Two proposed lower bounds for masses 3, 1 and ∞ and charges −1, −1 and 2

In the 3D continuum (ħ = 1), three particles with masses 3, 1 and ∞ and charges −1, −1 and 2 have
H = p₁²/6 + p₂²/2 + 1/r₁₂ − 2/r₁₃ − 2/r₂₃.
E is the bottom of the spectrum, with particle 3 fixed.
Test these claims.
(a) Particle 1 has at least −6, and screens particle 2's attraction from 2 to 1, so E ≥ −6 − 1·1²/2.
(b) In exp(−6r₁₃ − 2r₂₃), H has a mean of −6.21875 and a variance of 2.516. Free particles have energy 0, so by Temple's inequality E ≥ −6.21875 − 2.516/6.21875.

Final and intermediate bounds are rounded outwards (lower ones down, upper ones up) unless marked otherwise, with their coefficients rounded in the safe direction and a claim's variance up. The gap comes from the printed bounds.

1. A trial state. Any state's mean energy bounds E from above. Put r₁₂ = x + y, r₁₃ = x + z, r₂₃ = y + z, with volume r₁₂r₁₃r₂₃ dx dy dz. For the weight exp(−αx − βy − γz), let Π = αβγ. In units of 1/Π³, the overlap (the integral of 1) is 2(α + β + γ)(αβ + αγ + βγ) − 4Π, and the integral of 1/r₁₂ is 2α²β² + (α + β + γ)Π. By parts, ψ = e^(−F) has ⟨p²⟩ = ⟨∇²F⟩/2. Take ψ = exp(−11r₁₃/2 − r₂₃).
ψ² has (α, β, γ) = (11, 2, 13), Π = 286 and overlap 2·26·191 − 4·286 = 8788. 1/r₁₂ gives 2·22² + 7436 = 8404, 1/r₁₃ gives 2·143² + 7436 = 48334 and 1/r₂₃ gives 2·26² + 7436 = 8788.
Then p₁² gives (11/2)·48334 = 265837 and p₂² gives 8788. The kinetic energy is (1/6)·265837 + (1/2)·8788 = 292201/6 and the net attraction is −8404 + 2·48334 + 2·8788 = 105840.
Multiplying the exponents by λ gives ⟨H⟩ ≤ 5.5417λ² − 12.043λ. At λ ≈ 1.087, E ≤ −12.043²/(4·5.5417) ≤ −6.542.

2. A bound that holds. Without 1/r₁₂ the ground state is exp(−6r₁₃ − 2r₂₃), at −6 − 2 = −8, and the next level is 3/2 higher. The bare ground state has ⟨r₁₂⟩ = 3/12 + 3/4 − (3·6² + 7·6·2 + 3·2²)/(2·8³) = 205/256, so by Cauchy–Schwarz 1/r₁₂ is at least 1/(205/256) times its projector. That lifts this one state and leaves the next level where it is.
E ≥ −8 + min(1/(205/256), 3/2) = −1384/205 ≥ −6.752.

3. The claims.
(a) comes to −6.5, and is false: the trial state lies at least 0.042 below it. By Newton's theorem 1/r₂₃ is the most that a spherical cloud can repel, so this is an upper bound.
(b) comes to about −6.623, which the bounds here don't decide. The argument fails. Temple needs the rest of the spectrum to lie above 0, but a continuum already starts at −6.

Result: −6.752 ≤ E ≤ −6.542. The gap is 3.2% of the trial state's total binding, 6.542.